Weighted clusters for the spin-1/2 J–Q model on the rhombus-decorated simple cubic lattice, Q = 2

Spins 1/2 sit on the infinite simple cubic lattice with every bond replaced by two paths of two bonds. Its 3D cell has seven sites (A, B1 to B6), and B1(0,1,0) is B1 shifted by (0,1,0) cells. Each cell's twelve bonds are equivalent, with J = 1: A–B1, A–B1(0,1,0), A–B2, A–B2(0,0,−1), A–B3, A–B3(−1,0,0), A–B4, A–B4(0,−1,0), A–B5, A–B5(0,0,1), A–B6, A–B6(1,0,0).
H = Σ J Sᵢ·Sⱼ − Q Σ R counts each bond once, with Q = 2 and ħ = 1. Each cell has a term R on the rings A–B1(0,1,0)–A(0,1,0)–B4, A–B2–A(0,0,1)–B5(0,0,1) and A–B3–A(1,0,0)–B6(1,0,0). On a ring 1–2–3–4, R = Π₁₂Π₃₄ + Π₁₄Π₂₃, with the singlet projector Πᵢⱼ = 1/4 − Sᵢ·Sⱼ. Bound the ground-state energy per site, e.

Bounds are rounded outwards (lower ones down, upper ones up). Unless stated otherwise, gaps and percentages come from the printed numbers.

Let c be the mean of ⟨S·S⟩ over the bonds and r that of ⟨R⟩ over the rings. Then e = (12/7)c − (6/7)r. One bond has S·S = −3/4, 1/4 at total spin 0, 1, with levels −0.75, 0.25. R lies between 0 and 3/2. Term by term, e ≥ −(12/7) × 0.75 − (3/7) × 3 > −2.5715.

Any state bounds e from above. These repeat a unit along the given cell vectors, perhaps with commuting or disjoint gates on top, so that interval arithmetic can evaluate them on the infinite lattice.
optimized unit | repeated by | e ≤
seven unentangled spins | (1,0,0) (0,1,0) (0,0,1) | −0.8571
one 14-site cluster | (1,1,0) (1,0,1) (0,1,1) | −0.9496
one 14-site cluster joined by two 4-site gates | (1,0,0) (0,1,1) (0,1,−1) | −0.9884

For Anderson's cluster bound, spread one cell's total couplings, 12 for c and −6 for r, over the matching terms in a cluster, to make an operator W. Averaged over its symmetry copies, ⟨W⟩ = 7e in the ground state, so e ≥ λ/7 for its lowest eigenvalue λ. The weights can be tuned, and other terms added with weights that cancel over equivalent places, since neither changes that average. These are six of 37 clusters tried with tuned weights, each the best trade-off of bound and simplicity in its size range, except IV, picked as a weaker contrast:
I, B1 with its two neighbours and three further sites: B1, A(0,−1,0), A, B4(0,−1,0), B1(0,−1,0), B4(0,−2,0)
II, B1 with its two neighbours and five further sites: B1, A(0,−1,0), A, B4(0,−1,0), B2(0,−1,0), B3(0,−1,0), B2(0,−1,−1), B3(−1,−1,0)
III, a bond with eight of its twelve neighbours and one further site: A, B1, B4(0,−1,0), A(0,−1,0), B1(0,1,0), B4, A(0,1,0), B2, B3, B2(0,0,−1), B3(−1,0,0)
IV, an octagon with four of its 36 neighbours: A, B1, A(0,−1,0), B2(0,−1,0), A(0,−1,1), B1(0,0,1), A(0,0,1), B2, B4(0,−1,0), B5(0,0,1), B4(0,−1,1), B5(0,−1,1)
V, A with eleven of its twelve neighbours and one further site: A, B1, B1(0,1,0), B4(0,−1,0), B2, B3, B2(0,0,−1), B3(−1,0,0), B5, B6, B5(0,0,1), B6(1,0,0), A(0,−1,0)
VI, a bond with its twelve neighbours and two further sites: A, B1, B4(0,−1,0), A(0,−1,0), B1(0,1,0), B4, A(0,1,0), B2, B3, B2(0,0,−1), B3(−1,0,0), B5, B6, B5(0,0,1), B6(1,0,0), B1(0,−1,0)

The table has certified lower bounds on e, with the number of free weights in brackets. The gap is from a row's best bound to the best trial state's energy, relative to 0.8813, that state's depth below the infinite-temperature energy −3/28.
cluster | sites | bonds | equal weights | tuned weights | added pair terms | added four-site terms | gap | seconds
I | 6 | 6 | −1.8837 | −1.4467 (2) | −1.4467 (3) | −1.4361 (6) | 51% | <0.1
II | 8 | 8 | −1.7601 | −1.2682 (4) | −1.2487 (5) | −1.2370 (9) | 28% | 0.2
III | 11 | 12 | −1.5145 | −1.1412 (4) | −1.1310 (8) | −1.1122 (43) | 14% | 2
IV | 12 | 16 | −1.3952 | none free | none free | none free | 46% | 0.1
V | 13 | 13 | −1.6229 | −1.1331 (6) | −1.0854 (18) | not run | 11% | 0.9
VI | 16 | 17 | −1.4193 | −1.0603 (11) | −1.0473 (37) | not run | 6.7% | 23
On VI, tuned weights close 83% of the gap from −1.4193 and added pair terms 3.0%. The 11 sites of III beat the 12 of IV by 0.283.

Number the sites of VI from 1 to 16. Each row's terms share its weight evenly.
for | terms | equal weight | mean in a ground state of that W | tuned weight
c | 1–2 | 12/17 | −0.324 | 0.27
c | 1–3 | 12/17 | −0.324 | 0.27
c | 1–5 | 12/17 | −0.327 | 0.28
c | 1–6 | 12/17 | −0.327 | 0.27
c | 1–8, 1–9, 1–10, 1–11 | 48/17 | −0.175 | 8.74
c | 1–12, 1–13, 1–14, 1–15 | 48/17 | −0.175 | 8.73
c | 2–4 | 12/17 | −0.492 | −1.64
c | 3–4 | 12/17 | −0.492 | −1.64
c | 4–16 | 12/17 | −0.163 | 0
c | 5–7 | 12/17 | −0.500 | −1.64
c | 6–7 | 12/17 | −0.500 | −1.64
r | 4–2–1–3 | −3 | 1.073 | −3
r | 1–5–7–6 | −3 | 1.097 | −3
Equal weights let c be −0.500 on 6–7 but −0.163 on the equivalent 4–16. Tuning gives these two terms the weights −1.6 and 0, and both means become −0.277 in a mixture of the tuned W's lowest states. For total Sᶻ = 4, 5, 6, 7, 8, W's lowest levels are −7.4222, −7.4222, −7.4222, −7.3203, 3.0000, and no other sector goes below the least of them. With these rounded weights, interval Cholesky factorization proves W ≥ −7.4222, so e ≥ −1.0604. The table's −1.0603 comes from a separate certificate, with the weights tuned to seven decimals.

That optimum still tells apart operators that the lattice makes equivalent. Added terms equalize the sets (a), (b) and (c) in turn, each the best of up to four tried, using 13 of the 26 further free weights.
set | added terms | mean just before its turn | weight
(a) | S·S on 2–5 | 0.226 | −1.4
(a) | S·S on 2–16 | 0.086 | 0.27
(a) | S·S on 3–6 | 0.226 | −1.56
(a) | S·S on 8–10, 9–11 | 0.250 | 1.36
(a) | S·S on 12–14, 13–15 | 0.250 | 1.33
(b) | S·S on 2–8, 2–9, 2–10, 2–11 | 0.239 | −1.44
(b) | S·S on 3–12, 3–13, 3–14, 3–15 | 0.239 | −1.23
(b) | S·S on 5–8, 5–9, 5–10, 5–11 | 0.239 | −1.42
(b) | S·S on 6–12, 6–13, 6–14, 6–15 | 0.239 | −1.28
(b) | S·S on 8–9, 8–11, 9–10, 10–11 | 0.247 | 2.72
(b) | S·S on 12–13, 12–15, 13–14, 14–15 | 0.247 | 2.65
(c) | S·S on 1–16 | −0.199 | 0.39
(c) | S·S on 2–7 | −0.254 | −0.09
(c) | S·S on 3–7 | −0.254 | −0.1
(c) | S·S on 4–5 | −0.253 | −0.1
(c) | S·S on 4–6 | −0.254 | −0.1
The 13 earlier weights are now 0.22, 0.18, 0.17, 0.2, 8.75, 8.67, −1.55, −1.56, 0.01, −1.55, −1.54, −3, −3. With this rounding, W ≥ −7.3358, so e ≥ −1.0480, a gain of 0.0124. With unrounded weights, the three steps bring 62%, 24% and 14% of the gain. The table's −1.0473 comes from a separate certificate, with all 37 free weights tuned to seven decimals.

The best lower bound is the table's entry for VI with added pair terms, whose certificate isn't printed. So −1.0473 ≤ e ≤ −0.9884, which is 0.1313 to 0.1902 below the unentangled state's −0.8571. Diagonalizing 14 sites with periods (1,1,0) (1,0,1) (0,1,1) gives an uncertified −1.0327.
uncertified mean | optimum of cluster VI | best trial state | difference × coefficient in e
c | −0.2795 | −0.2806 | −0.0019
r | 0.6628 | 0.5920 | 0.0607
The last column adds up to 0.0588, which differs from cluster VI's gap of 0.0589 owing to rounding.

Retuning cluster V, without added terms, at other values of Q gives these bounds, beside its uncertified means:
Q | e ≥ | c | r
0.5 | −0.6462 | −0.29 | 0.69
1 | −0.7990 | −0.28 | 0.74
1.5 | −0.9626 | −0.27 | 0.78
2.5 | −1.3075 | −0.25 | 0.82
3 | −1.4841 | −0.24 | 0.83
4 | −1.8412 | −0.24 | 0.84
Used as a trial state at another Q, the original ground state has energy e + (−(3/7)r)(Q − 2), which can't be below that row's bound. Since e ≤ −0.9884, Q = 4 gives r ≤ (−1.8412 + 0.9884)/(−6/7) ≤ 0.995 and Q = 0.5 gives r ≥ (−0.6462 + 0.9884)/(9/14) ≥ 0.532.